Bosons at fillings 2/3, 3/2 and 20 of the lowest Landau level, with dipolar repulsion and a contact force

Spinless bosons on the infinite plane are confined to the lowest Landau level, with ν particles per flux quantum. Lengths are in magnetic lengths. Parallel dipoles stand side by side in a frozen Gaussian transverse state with oscillator length 1. The net contact term is tuned to zero, and the rest falls as 1/r³. The pair potential is v(r) = 5 (4/√π) ∫₀^∞ s² exp(−s²r²) ds/(1 + 2s²)^(3/2). A contact force adds the pseudopotential V₀ = 1. We bound ε, the least interaction energy per particle less the uniform mean field, in this projected model.

Bounds are rounded outwards: lower ones and their terms down, and upper ones (the trial states' energies) up. Gaps and percentages come from the printed numbers.

The guiding centres Rⱼ have a structure factor s = ⟨|Σⱼ exp(ik·Rⱼ)|²⟩/N ≥ 0, averaged over angles and without the mean density's peak. Write x = k² and [f] = ∫s f exp(−x/2) dx. A particle has on average aₘ = 2ν − 2(−1)ᵐ + [Lₘ] ≥ 0 partners of relative angular momentum m, with Laguerre's Lₘ(x). The statistics make aₘ = 0 for odd m. With U = 1 + v̂/(4π), ε = ε₀ + [U]/2, where ε₀ = −½∫U exp(−x/2) dx = −1.665, rounded down. Since s ≥ 0, any W ≤ U has [W] ≤ [U]. A certificate is a W whose moment the constraints bound from below. Interval arithmetic proves each inequality for all x > 0.

ν = 2/3.
W = 1.38L₀ + 0.03L₁ = 1.41 − 0.03x ≤ U

x | 0.5 | 1 | 2 | 4 | 6 | 10 | 15
U | 1.906 | 1.687 | 1.483 | 1.314 | 1.235 | 1.158 | 1.113
W | 1.395 | 1.380 | 1.350 | 1.290 | 1.230 | 1.110 | 0.960

So [W] = 2.7 − 2.82ν + 1.38a₀, and ε ≥ −1.665 + 0.410 = −1.255.

ν = 3/2.
W = −0.218L₁ + 0.03L₃ = −0.188 + 0.128x + 0.09x²/2 − 0.03x³/6 ≤ U

x | 0.5 | 1 | 2 | 4 | 7.4 | 10 | 15
U | 1.906 | 1.687 | 1.483 | 1.314 | 1.201 | 1.158 | 1.113
W | −0.113 | −0.020 | 0.208 | 0.724 | 1.197 | 0.592 | −5.018

So [W] = 0.376 + 0.376ν, and ε ≥ −1.665 + 0.470 = −1.195.

ν = 20. Use the same certificate.

So [W] = 0.376 + 0.376ν, and ε ≥ −1.665 + 3.948 = 2.283.

From above, a condensate with one vortex in each cell of area 2π has ε = νΣU(G²) exp(−G²/2), over nonzero reciprocal vectors. The triangular lattice's first shells, of six each, have G² = 4π/√3 times 1, 3 and 4, where U = 1.204, 1.081 and 1.063. The table sums all shells, unrounded.

State | ν = 2/3 | ν = 3/2 | ν = 20
triangular vortex lattice | 0.13 | 0.29 | 3.85
square vortex lattice | 0.15 | 0.34 | 4.42

Optimized lower bounds follow, first from the pair constraints up to a given m, and last with one group of them left out.

Constraints | ν = 2/3 | ν = 3/2 | ν = 20 | Time
s ≥ 0 alone | −1.67 | −1.67 | −1.67 | –
m ≤ 1 | −1.26 | −1.67 | −1.67 | 0.03 s
m ≤ 3 | −1.26 | −1.20 | 2.29 | 0.03 s
m ≤ 5 | −1.26 | −1.15 | 2.39 | 0.04 s
m ≤ 7 | −1.26 | −1.15 | 2.39 | 0.04 s
m ≤ 11 | −1.26 | −1.14 | 2.41 | 0.05 s
m ≤ 15 | −1.26 | −1.14 | 2.41 | 0.09 s
m ≤ 19 | −1.26 | −1.14 | 2.41 | 0.1 s
m ≤ 19 without the statistics' zeros | −1.26 | −1.67 | −1.67 | –
m ≤ 19 without aₘ ≥ 0 | −1.35 | −1.19 | 2.36 | –

With gaps relative to |ε₀|:
At ν = 2/3, −1.255 ≤ ε ≤ 0.13 (83%).
At ν = 3/2, −1.14 ≤ ε ≤ 0.29 (86%).
At ν = 20, 2.41 ≤ ε ≤ 3.85 (86%).

The first amplitudes at the relaxations' optima are uncertified, and 0 means under 0.0005.

m | 0 | 2 | 4 | 6
pseudopotential Vₘ | 1.86 | 0.146 | 0.0636 | 0.0372
ν = 2/3: aₘ with pair constraints | 0 | 4.84 | 1.55 | 0
in the best trial state | 1.55 | 4.09 | 0 | 5.71
ν = 3/2: aₘ with pair constraints | 1.87 | 10.47 | 0 | 8.32
in the best trial state | 3.48 | 9.20 | 0 | 12.86
ν = 20: aₘ with pair constraints | 44.77 | 123.97 | 0 | 165.88
in the best trial state | 46.38 | 122.63 | 0 | 171.42